Weighted clusters for the transverse-field Ising ferromagnet on a bond-depleted face-centred cubic lattice, J = (−1, −0.6), h = 4

Spins 1/2 with Pauli matrices X, Y, Z sit on an infinite face-centred cubic lattice with 1/6 of its bonds removed. Its 3D cell has two sites (A, B), and B(−1,0,0) is B shifted by (−1,0,0) cells. Each cell's ten bonds form two symmetry classes:
class 1, J₁ = −1: A–B, A–B(−1,0,0), A–B(0,1,0), A–B(0,0,1), A–B(−1,1,0), A–B(−1,0,1), A–B(0,1,1), A–B(−1,1,1) (making a connected net)
class 2, J₂ = −0.6: A–A(1,0,0), A–A(0,1,0) (making sheets)
H = Σ J ZᵢZⱼ − h Σ Xᵢ counts each bond once, with h = 4. Bound the ground-state energy per site, e.

Bounds are rounded outwards (lower ones down, upper ones up). Gaps and percentages come from the printed numbers.

Let z₁, z₂ be the means of ⟨ZZ⟩ over each class and x(A), x(B) those of ⟨X⟩ over each letter's sites. Then e = −4z₁ − 0.6 z₂ − 2x(A) − 2x(B). A site's X term anticommutes with its half of its bonds, of norm 5.2 at an A site and 4 at a B site. Their squares add, so e ≥ −(1/2)√(4² + 5.2²) − (1/2)√(4² + 4²) ≥ −6.1087.

Any state bounds e from above. These repeat a unit along the given cell vectors, perhaps with commuting or disjoint gates on top, so that interval arithmetic can evaluate them on the infinite lattice.
optimized unit | repeated by | e ≤
two unentangled spins | (1,0,0) (0,1,0) (0,0,1) | −5.4801
two spins with 10 commuting gates exp(−iθSᶻSᶻ), one a bond, in local axes | (1,0,0) (0,1,0) (0,0,1) | −5.4848
one 16-site cluster | (2,−1,1) (1,2,0) (1,−1,−1) | −5.4824
one 16-site cluster joined by four 4-site gates | (2,0,−1) (1,1,1) (0,2,−1) | −5.4836

For Anderson's cluster bound, spread one cell's total couplings, −8 for z₁, −1.2 for z₂, −4 for x(A) and −4 for x(B), over the matching terms in a cluster, to make an operator W. Averaged over its symmetry copies, ⟨W⟩ = 2e in the ground state, so e ≥ λ/2 for its lowest eigenvalue λ. The weights can be tuned, and other terms added with weights that cancel over equivalent places, since neither changes that average. These are six of 50 clusters tried with tuned weights, each the best trade-off of bound and simplicity in its size range, except II, picked as a weaker contrast:
I, B with four of its eight neighbours: B, A(0,0,−1), A(1,0,−1), A(0,−1,−1), A(1,−1,−1)
II, a triangle with two of its 21 neighbours: A, B, A(1,0,0), A(0,1,0), A(1,1,0)
III, a class-2 square with two of its 26 neighbours: A, A(1,0,0), A(1,1,0), A(0,1,0), B(0,1,0), B(0,1,1)
IV, B with its eight neighbours: B, A, A(1,0,0), A(0,−1,0), A(0,0,−1), A(1,−1,0), A(1,0,−1), A(0,−1,−1), A(1,−1,−1)
V, B with its eight neighbours and two further sites: B, A, A(1,0,0), A(0,−1,0), A(0,0,−1), A(1,−1,0), A(1,0,−1), A(0,−1,−1), A(1,−1,−1), B(0,0,1), B(0,0,−1)
VI, B with its eight neighbours and four further sites: B, A, A(1,0,0), A(0,−1,0), A(0,0,−1), A(1,−1,0), A(1,0,−1), A(0,−1,−1), A(1,−1,−1), B(1,0,0), B(−1,0,0), B(0,1,0), B(0,−1,0)

The table has certified lower bounds on e, with the number of free weights in brackets. The gap is from a row's best bound to the best trial state's energy, relative to that energy's magnitude, 5.4848.
cluster | sites | bonds by class | equal weights | tuned weights | added pair terms | added three-site terms | gap | seconds
I | 5 | 4+4 | −5.5513 | none free | none free | none free | 1.2% | <0.1
II | 5 | 2+4 | −5.9202 | −5.5992 (3) | −5.5757 (7) | −5.5718 (16) | 1.6% | 0.1
III | 6 | 8+4 | −5.5279 | none free | none free | none free | 0.79% | 0.1
IV | 9 | 8+8 | −5.4931 | none free | none free | none free | 0.15% | 0.1
V | 11 | 16+8 | −5.5374 | −5.4912 (2) | −5.4905 (4) | −5.4904 (16) | 0.10% | 1
VI | 13 | 24+8 | −5.5243 | −5.4900 (2) | −5.4890 (4) | not run | 0.077% | 3
On VI, tuned weights close 87% of the gap from −5.5243 and added pair terms 2.5%.

Number the sites of IV from 1 to 9. Equal weights put −1 for z₁ on 1–2, 1–3, 1–4, 1–5, 1–6, 1–7, 1–8, 1–9; −0.15 for z₂ on 2–3, 2–4, 3–6, 4–6, 5–7, 5–8, 7–9, 8–9; −0.5 for x(A) on 2, 3, 4, 5, 6, 7, 8, 9; −4 for x(B) on 1. Interval Cholesky factorization proves W ≥ −10.9861, so e ≥ −5.4931.

The best lower bound is the table's entry for VI with added pair terms, whose certificate isn't printed. So −5.4890 ≤ e ≤ −5.4848, which is 0.0047 to 0.0089 below the unentangled state's −5.4801. Quantum Monte Carlo on 1200 sites at temperature 1/10 gives an uncertified −5.4856 ± 0.0014.
uncertified mean | optimum of cluster VI | best trial state | difference × coefficient in e
z₁ | 0.7991 | 0.8027 | −0.0144
z₂ | 0.8337 | 0.8374 | −0.0022
x(A) | 0.4094 | 0.4029 | 0.0130
x(B) | 0.4867 | 0.4829 | 0.0076
The last column adds up to 0.0040, which differs from cluster VI's gap of 0.0042 owing to rounding.

Retuning cluster V, without added terms, at other values of h gives these bounds, beside its uncertified means:
h | e ≥ | z₁ | z₂ | x(A) | x(B)
1 | −4.6554 | 0.99 | 0.99 | 0.10 | 0.12
2 | −4.8215 | 0.95 | 0.96 | 0.20 | 0.25
3 | −5.0993 | 0.89 | 0.91 | 0.30 | 0.37
5 | −6.0046 | 0.67 | 0.71 | 0.55 | 0.61
6 | −6.6579 | 0.49 | 0.53 | 0.71 | 0.74
8 | −8.3420 | 0.22 | 0.23 | 0.92 | 0.91
Used as a trial state at another h, the original ground state has energy e + (−0.5 x(A) − 0.5 x(B))(h − 4), which can't be below that row's bound. Since e ≤ −5.4848, h = 5 gives 0.5 x(A) + 0.5 x(B) ≤ (−6.0046 + 5.4848)/(−1) ≤ 0.520 and h = 3 gives 0.5 x(A) + 0.5 x(B) ≥ (−5.0993 + 5.4848)/1 ≥ 0.385.